Diffusion coefficient of a lattice gas whose particles have two internal states

Each site of an infinite chain is empty (0) or holds one particle, in state X or Y. Strings of adjacent sites change at these rates, which add where two rules make the same change:
X0 ⇌ 0X: 1 both ways
XY ⇌ YX: 1 both ways
X ⇌ Y: 2 forward, 3 back
XY ⇌ YY: 1 forward, 3/2 back
YX ⇌ YY: 1 forward, 3/2 back
In equilibrium the sites are independent, and 0, X, Y have probabilities 1/6, 1/2, 1/3. Particles are conserved, so there is no gap: if nothing else is conserved, hydrodynamics predicts that a wave of small wave number k relaxes at the rate Dk². Bound the Green–Kubo coefficient D.

Bounds are rounded outwards (lower ones down, upper ones up). Percentages come from the printed bounds, and the one after “at least” is rounded down.

The density is 5/6, and the particle number's variance per site is χ = 5/36. By the Varadhan–Spohn formula, Dχ is the infimum of ΣPc(d + δG)². The sum is over the forward moves, of probability P, rate c and particle displacement d, and δG is the change in any weighted count G of local patterns. G = 0 gives Dχ ≤ (1/12) = 1/12, so D ≤ 3/5.

Upper bounds. Let N count a pattern, with * for any site. Scaling one count optimally removes b²/A, where b = ΣPc·d·δG and A = ΣPc·δG². For G = N(XY) − N(YX), the flux Pc splits by (d, δG), apart from (0, 0), as (0, −2): 1/216, (0, −1): 23/108, (0, 1): 1/6, (1, 0): 1/27, (1, 1): 1/27, (1, 2): 1/108. The distinct gains from a pattern of up to 3 sites that contains no 0, alone or less its mirror image:
G | b | A | D ≤
N(XY) | 1/36 | 3/4 | 0.5926
N(XXY) | 1/72 | 17/36 | 0.5971
N(XYY) | 1/108 | 173/324 | 0.5989
N(XY) − N(YX) | 1/18 | 17/36 | 0.5530
N(XXY) − N(YXX) | 1/36 | 17/48 | 0.5844
N(XYY) − N(YYX) | 1/54 | 35/108 | 0.5924
Together, N(XY) − N(YX) and N(XXY) − N(YXX) have A = [[68,22], [22,51]]/144 and b = (1/18, 1/36). The weights −A⁻¹b = (−40/373, −12/373) remove b·A⁻¹b, and give D ≤ 0.5507.

Lower bounds. Take other reversible rates a, of either sign, on the same moves, such that forward minus backward rates in a window equal h(window less its last site) − h(window less its first). Then ΣPa·δG = 0 for every G, and Cauchy–Schwarz gives Dχ ≥ (ΣPad)²/Σ(Pa²/c).
With each rule padded to 2 sites (an odd extra site goes on the right), take a = 7 for X0→0X (c = 1), 4 for XY→YX (c = 1), 3 for XY→YY (c = 3), −3 for YX→YY (c = 1), and otherwise 0. Here c counts only the rules as padded. Then h = 7[X], where brackets test a pattern. So Dχ ≥ (7/12)²/(35/4), and D ≥ 7/25.
With each rule padded to 3 sites (an odd extra site goes on the right), take a = 22 for X00→0X0 (c = 1), 22 for X0X→0XX (c = 1), 22 for X0Y→0XY (c = 1), 2 for XY0→YX0 (c = 1), 1 for XYX→YXX (c = 1), 1 for XYY→YXY (c = 1), 8 for 0XX→0YX (c = 2), 8 for 0XY→0YY (c = 2), −8 for XX0→XY0 (c = 2), −8 for YX0→YY0 (c = 3), −1 for YXX→YYX (c = 3), −1 for YXY→YYY (c = 3), 1 for XYX→YYX (c = 1), 1 for XYY→YYY (c = 1), and otherwise 0. Here c counts only the rules as padded. Then h = 22[X*] − 8[XX] − 8[XY] + 12[YX] + 12[YY]. So Dχ ≥ (11/6)²/(539/12), and D ≥ 132/245.

Optimizing over all patterns, or all such rates, within a window:
sites | independent choices of a | D ≥ | D ≤ | seconds
2 | 2 | 0.2800 | 0.5530 | <0.01
3 | 6 | 0.5389 | 0.55055 | 0.01
4 | 19 | 0.5462 | 0.55045 | 0.09
5 | 55 | 0.55004 | 0.55045 | 1
6 | 168 | 0.55032 | – | 1

So 0.55032 ≤ D ≤ 0.55045, a width of 0.024% of the upper bound. The uncorrelated estimate G = 0 is too high by at least 9.0%. With the same rates at other densities (a on 5 sites, G on 4):
density | bound from G = 0 | D ≥ | D ≤
5/14 | 0.6000 | 0.5797 | 0.5799
5/8 | 0.6000 | 0.5634 | 0.5637
15/16 | 0.6000 | 0.5430 | 0.5436
45/46 | 0.6000 | 0.5402 | 0.5409